Bottom of the lowest band, from local energies, in a rhombohedral lattice with space group R3̄c

A particle in the infinite continuum has H = −∇² + V, where

V = 0.5 C₁
C₁ = cos(3x − 2y − z) − cos(3x − y + z) − cos(2x − 3y − z) + cos(2x + y + z) + cos(x − 3y + z) − cos(x + 2y − z)

The coordinates are the phases bᵢ·r of the conventional cell's reciprocal basis, so ∇² = ∂x² + ∂x∂y + ∂y² + 0.75∂z², with energies in units of ħ²b₁²/2m. Reciprocal vectors G = (h, j, l) have integer entries with j + l − h divisible by 3, and |G|² = h² + hj + j² + 0.75l². Bound the least energy E₀, which is measured from V's mean.

Bounds and percentage ranges are rounded outwards (lower limits down, upper ones up). Percentages come from the printed numbers.

Term by term V ≥ −(0.5×6) = −3, and subdividing the cell proves V ≥ v = −2.2. To improve on E₀ ≥ −2.2, write H = (∇ + ∇S)†·(∇ + ∇S) + ε, with S real and periodic. Here ε = V + ∇²S − |∇S|² is the local energy of exp(−S). The first term is nonnegative and annihilates exp(−S), so min ε ≤ E₀ ≤ max ε (Barta).

Build S from C₁. Each symmetrized wave C below has −∇²C = tC, so its coefficient in ∇Cᵢ·∇Cⱼ is that in CᵢCⱼ times (tᵢ + tⱼ − t)/2.

wave | t | size at most
C₁ | 7.75 | 6
C₂ = cos(2x − y) + cos(x − 2y) + cos(x + y) | 3 | 3
C₃ = cos(x − 2z) + cos(y + 2z) + cos(x − y + 2z) | 4 | 3
C₄ = cos(3x − 2y + 2z) + cos(3x − y − 2z) + cos(2x − 3y + 2z) + cos(2x + y − 2z) + cos(x − 3y − 2z) + cos(x + 2y + 2z) | 10 | 6
C₅ = cos(4x − 2y) + cos(2x − 4y) + cos(2x + 2y) | 12 | 3
C₆ = cos(4x − 2z) + cos(4y + 2z) + cos(4x − 4y + 2z) | 19 | 3
C₇ = cos(5x − 4y) + cos(5x − y) + cos(4x − 5y) + cos(4x + y) + cos(x − 5y) + cos(x + 4y) | 21 | 6
C₈ = cos(6x − 3y) + cos(3x − 6y) + cos(3x + 3y) | 27 | 3
C₉ = cos(5x + 2z) + cos(5y − 2z) + cos(5x − 5y − 2z) | 28 | 3
C₁₀ = cos(6x − 4y − 2z) + cos(6x − 2y + 2z) + cos(4x − 6y − 2z) + cos(4x + 2y + 2z) + cos(2x − 6y + 2z) + cos(2x + 4y − 2z) | 31 | 6

C₁² = 3 − C₂ − C₃ + C₄ − C₅ − C₆ + C₇ − C₈ − C₉ + (1/2) C₁₀, so |∇C₁|² = 93/4 − (25/4) C₂ − (23/4) C₃ + (11/4) C₄ − (7/4) C₅ + (7/4) C₆ − (11/4) C₇ + (23/4) C₈ + (25/4) C₉ − (31/8) C₁₀

For S = s₁C₁, ε has mean −23.25 s₁², and its terms include C₁ times 0.5 − 7.75 s₁.

The coefficient 2/31 would make ∇²S cancel V. Tuned for a term-by-term estimate, S = 0.064 C₁ gives
ε = −0.095232 + 0.004 C₁ + 0.0256 C₂ + 0.023552 C₃ − 0.011264 C₄ + 0.007168 C₅ − 0.007168 C₆ + 0.011264 C₇ − 0.023552 C₈ − 0.0256 C₉ + 0.015872 C₁₀.
The waves add up to at most 0.59232 in size, so E₀ ≥ −0.6876.

Tuned for the true minimum, S = 0.06 C₁ gives
ε = −0.0837 + 0.035 C₁ + 0.0225 C₂ + 0.0207 C₃ − 0.0099 C₄ + 0.0063 C₅ − 0.0063 C₆ + 0.0099 C₇ − 0.0207 C₈ − 0.0225 C₉ + 0.01395 C₁₀.
Subdivision proves −0.3106 ≤ ε ≤ 0.154 everywhere.

Since min ε is concave in S, it can be maximized numerically, and then proved by subdivision. The listed waves join S in order of their terms' sizes in the last ε above. The shortfall is measured from the upper end of −0.0973 ≤ E₀ ≤ −0.0972, which Ritz's method and a Schur complement give in 553 fully symmetric functions (the ground state is positive, so it has that symmetry).

waves in S | rounded coefficient of C₁ | E₀ ≥ | relative shortfall | time
C₁ | 0.060 | −0.3106 | 220% | 0.2 s
+ C₂, C₁₀ | 0.062 | −0.2502 | 157% | 0.9 s
+ C₃, C₈, C₉ | 0.064 | −0.1438 | 48% | 0.7 s
+ C₄, C₅, C₆, C₇ | 0.064 | −0.1130 | 16% | 0.8 s

Add one wave to C₁ and optimize again, for six of the nine others. C₃ with a rounded coefficient of 0.011 gives E₀ ≥ −0.2730 (removing 18% of the shortfall), C₄ with −0.0012 gives −0.2783 (15%), C₈ with −0.00081 gives −0.2605 (23%), C₉ with −0.0020 gives −0.2539 (27%) and C₁₀ with 0.0014 gives −0.2581 (25%). C₂ removes little or nothing.

Second-order perturbation theory gives −0.5²×3/7.75 ≈ −0.096774, which is provably too high, by 0.43% to 0.55% of |E₀|.